Order of two Bloch levels at Γ in a square lattice with plane group p4gm

A particle in the infinite continuum has H = −∇² + V, with

V = 1.5 C₁ − 0.6 C₂ + 0.4 C₃
C₁ = cos x cos y
C₂ = cos 2x + cos 2y
C₃ = sin 3x sin 2y − sin 2x sin 3y

Lengths are in units of a/2π and energies of (2πħ/a)²/2m, for a square of side a. Reciprocal vectors G = (h, j) have integer entries, and |G|² = h² + j².

At Bloch vector k = (0, 0), sector A is even under (x, y) → (−y + π, −x + π), and odd under (−x + π, y + π). Sector B is even under (x + π, −y + π), and odd under (−x + π, y + π). Bound their lowest levels, E_A and E_B, and Δ = E_B − E_A.

Bounds are rounded outwards (lower ones down, upper ones up). Percentages and bounds on Δ come from the printed numbers.

Term by term V ≥ −(1.5×1 + 0.6×2 + 0.4×2) = −3.5, and subdividing the cell proves V ≥ v = −2.73.

Sector A has symmetrized waves of kinetic energy 1, 2, 5, …, of which 13 are needed.

function | kinetic energy t | mean square
f₁ = cos x − cos y | 1 | 1
f₂ = sin x sin y | 2 | 1/4
f₃ = cos 2x cos y − cos x cos 2y | 5 | 1/2
f₄ = sin 2x sin 2y | 8 | 1/4
f₅ = cos 3x − cos 3y | 9 | 1
f₆ = sin 3x sin y + sin x sin 3y | 10 | 1/2
f₇ = cos 3x cos 2y − cos 2x cos 3y | 13 | 1/2
f₈ = cos 4x cos y − cos x cos 4y | 17 | 1/2
f₉ = sin 3x sin 3y | 18 | 1/4
f₁₀ = sin 4x sin 2y + sin 2x sin 4y | 20 | 1/2
f₁₁ = sin 5x sin y + sin x sin 5y | 26 | 1/2
f₁₂ = sin 4x sin 4y | 32 | 1/4
f₁₃ = sin 5x sin 3y + sin 3x sin 5y | 34 | 1/2

C₁f₁ = −(1/2) f₁ + (1/2) f₃
C₂f₁ = (1/2) f₁ − f₃ + (1/2) f₅
C₃f₁ = f₄ − (1/2) f₆ − f₉ + (1/2) f₁₀
Vf₁ = −1.05 f₁ + 1.35 f₃ + 0.4 f₄ − 0.3 f₅ − 0.2 f₆ − 0.4 f₉ + 0.2 f₁₀
C₁f₃ = (1/4) f₁ − (1/4) f₃ + (1/4) f₅ + (1/4) f₇
C₂f₃ = −(1/2) f₁ + (1/2) f₃ − (1/2) f₇ + (1/2) f₈
C₃f₃ = (1/2) f₂ + (1/4) f₆ − (1/4) f₁₀ + (1/4) f₁₁ − (1/2) f₁₂ + (1/4) f₁₃
Vf₃ = 0.675 f₁ + 0.2 f₂ − 0.675 f₃ + 0.375 f₅ + 0.1 f₆ + 0.675 f₇ − 0.3 f₈ − 0.1 f₁₀ + 0.1 f₁₁ − 0.2 f₁₂ + 0.1 f₁₃

So f₁ has energy θ = 1 − 1.05 = −0.05, and squared couplings (after normalization) w₃ = 1.35²/2 = 0.91125, w₄ = 0.4²/4 = 0.04, w₅ = 0.3² = 0.09, w₆ = 0.2²/2 = 0.02, w₉ = 0.4²/4 = 0.04 and w₁₀ = 0.2²/2 = 0.02. Orthogonal to f₁ and f₃, H ≥ t + v ≥ 2 − 2.73 = −0.73. So E = −0.736 is a lower bound if the Schur complement of H − E on f₁ and f₃ is nonnegative. Each other function lowers that by at most the product of its couplings over t + v − E, which leaves [[a, b], [b, c]], with
a = 0.686 − 0.04/6.006 − 0.09/7.006 − 0.02/8.006 − 0.04/16.006 − 0.02/18.006 ≥ 0.6603
c = 2.5305 − 0.01/0.006 − 0.140625/7.006 − 0.005/8.006 − 0.2278125/11.006 − 0.045/15.006 − 0.005/18.006 − 0.005/24.006 − 0.01/30.006 − 0.005/32.006 ≥ 0.8184
|b| = |0.675 + 0.1125/7.006 + 0.01/8.006 + 0.01/18.006| ≤ 0.6929
As a > 0 and ac ≥ b², E_A ≥ −0.736. From above, f₁ + u f₃ has energy (−0.05 + 1.35 u + 2.1625 u²)/(1 + 0.5 u²), and u = −0.3 gives E_A ≤ −0.249.

Sector B starts at t = 1, 2, 4, …, of which 17 are needed.

function | t | mean square
g₁ = sin y | 1 | 1/2
g₂ = sin x cos y | 2 | 1/4
g₃ = sin 2x | 4 | 1/2
g₄ = cos 2x sin y | 5 | 1/4
g₅ = cos x sin 2y | 5 | 1/4
g₆ = sin 2x cos 2y | 8 | 1/4
g₇ = sin 3y | 9 | 1/2
g₈ = sin 3x cos y | 10 | 1/4
g₉ = cos 3x sin 2y | 13 | 1/4
g₁₀ = cos 2x sin 3y | 13 | 1/4
g₁₁ = sin 4x | 16 | 1/2
g₁₂ = cos x sin 4y | 17 | 1/4
g₁₃ = sin 3x cos 3y | 18 | 1/4
g₁₄ = sin 2x cos 4y | 20 | 1/4
g₁₅ = sin x cos 5y | 26 | 1/4
g₁₆ = sin 4x cos 4y | 32 | 1/4
g₁₇ = sin 3x cos 5y | 34 | 1/4

C₁g₁ = (1/2) g₅
C₂g₁ = −(1/2) g₁ + g₄ + (1/2) g₇
C₃g₁ = −(1/2) g₆ + (1/2) g₈ − (1/2) g₁₃ + (1/2) g₁₄
Vg₁ = 0.3 g₁ − 0.6 g₄ + 0.75 g₅ − 0.2 g₆ − 0.3 g₇ + 0.2 g₈ − 0.2 g₁₃ + 0.2 g₁₄
C₁g₅ = (1/4) g₁ + (1/4) g₄ + (1/4) g₇ + (1/4) g₁₀
C₂g₅ = (1/2) g₅ + (1/2) g₉ + (1/2) g₁₂
C₃g₅ = −(1/4) g₂ + (1/4) g₃ − (1/4) g₈ + (1/4) g₁₁ − (1/4) g₁₄ + (1/4) g₁₅ − (1/4) g₁₆ + (1/4) g₁₇
Vg₅ = 0.375 g₁ − 0.1 g₂ + 0.1 g₃ + 0.375 g₄ − 0.3 g₅ + 0.375 g₇ − 0.1 g₈ − 0.3 g₉ + 0.375 g₁₀ + 0.1 g₁₁ − 0.3 g₁₂ − 0.1 g₁₄ + 0.1 g₁₅ − 0.1 g₁₆ + 0.1 g₁₇

Here θ = 1 + 0.3 = 1.3, and w₄ = 0.6²/2 = 0.18, w₅ = 0.75²/2 = 0.28125, w₆ = 0.2²/2 = 0.02, w₇ = 0.3² = 0.09, w₈ = 0.2²/2 = 0.02, w₁₃ = 0.2²/2 = 0.02 and w₁₄ = 0.2²/2 = 0.02. Keeping g₁ and g₅, with E = −0.74 below 2 − 2.73:
a = 2.04 − 0.18/3.01 − 0.02/6.01 − 0.09/7.01 − 0.02/8.01 − 0.02/16.01 − 0.02/18.01 ≥ 1.959
c = 2.72 − 0.005/0.01 − 0.01/2.01 − 0.0703125/3.01 − 0.140625/7.01 − 0.005/8.01 − 0.1153125/11.01 − 0.01/14.01 − 0.045/15.01 − 0.005/18.01 − 0.005/24.01 − 0.005/30.01 − 0.005/32.01 ≥ 2.155
|b| = |0.375 + 0.1125/3.01 + 0.1125/7.01 + 0.01/8.01 + 0.01/18.01| ≤ 0.431
As a > 0 and ac ≥ b², E_B ≥ −0.74. From above, g₁ + u g₅ has energy (1.3 + 0.75 u + 2.35 u²)/(1 + 0.5 u²), and u = −0.22 gives E_B ≤ 1.22.

So far −0.491 ≤ Δ ≤ 1.956, which leaves the order open. Now let P project on a sector's n functions of least kinetic energy, listed above or not. Ritz's upper bound ignores the rest. Schur's lower bound keeps the couplings to them, but lowers V to −2.73 among them. Aronszajn's lowers W = V + 2.73 ≥ 0 to WP(PWP)⁻¹PW, and also bounds the second level, which Temple's inequality needs.

sector | n | Ritz (upper) | Schur | Aronszajn | Temple | (upper − best lower)/splitting | time
A | 1 | −0.05 | −0.74 | −0.74 | no bound | 49% | 3 ms
A | 3 | −0.249 | −0.292 | −0.288 | −0.365 | 2.8% | 3 ms
A | 7 | −0.2765 | −0.2819 | −0.2817 | −0.3070 | 0.37% | 4 ms
A | 16 | −0.2812254 | −0.2812300 | −0.2812299 | −0.2812875 | 0.00032% | 3 ms
B | 1 | 1.30 | −0.74 | −0.74 | no bound | 145% | 4 ms
B | 3 | 1.30 | 0.91 | 0.95 | −0.10 | 25% | 4 ms
B | 7 | 1.140 | 1.126 | 1.127 | 0.957 | 0.92% | 4 ms
B | 17 | 1.12965 | 1.12949 | 1.12949 | 1.12374 | 0.011% | 5 ms
B | 40 | 1.12950519 | 1.12950491 | 1.12950491 | 1.12948371 | 2.0×10⁻⁵% | 7 ms

Hence 1.41073031 ≤ Δ ≤ 1.41073509, and A is lower. Among all the levels at this k (uncertified), E_A is band 2 and E_B is shared by bands 3 and 4.

First-order perturbation theory gives Δ = 1.35. Second order gives −0.05 − 0.91125/4 − 0.04/7 − 0.09/8 − 0.02/9 − 0.04/17 − 0.02/19 ≈ −0.3004 for A, which is provably too low, by about 1.4% of |Δ|. For B it gives 1.3 − 0.46125/4 − 0.02/7 − 0.09/8 − 0.02/9 − 0.02/17 − 0.02/19 ≈ 1.1661, which is provably too high, by about 2.6% of |Δ|.

Against E_B ≈ 1.12950, at n = 7 the Ritz value, 1.13965, is 0.01015 too high and the Schur bound, 1.12640, is 0.00310 too low. The omitted part of the state has mean kinetic energy 12 and mean potential −0.5 (uncertified), where the bound assumes −2.73. Giving every omitted function the least of their kinetic energies, 10, makes the Schur bound 1.12018, which multiplies its error by 3.0. Using the floor −3.5 instead makes the Schur bound 1.12484, which multiplies its error by 1.5.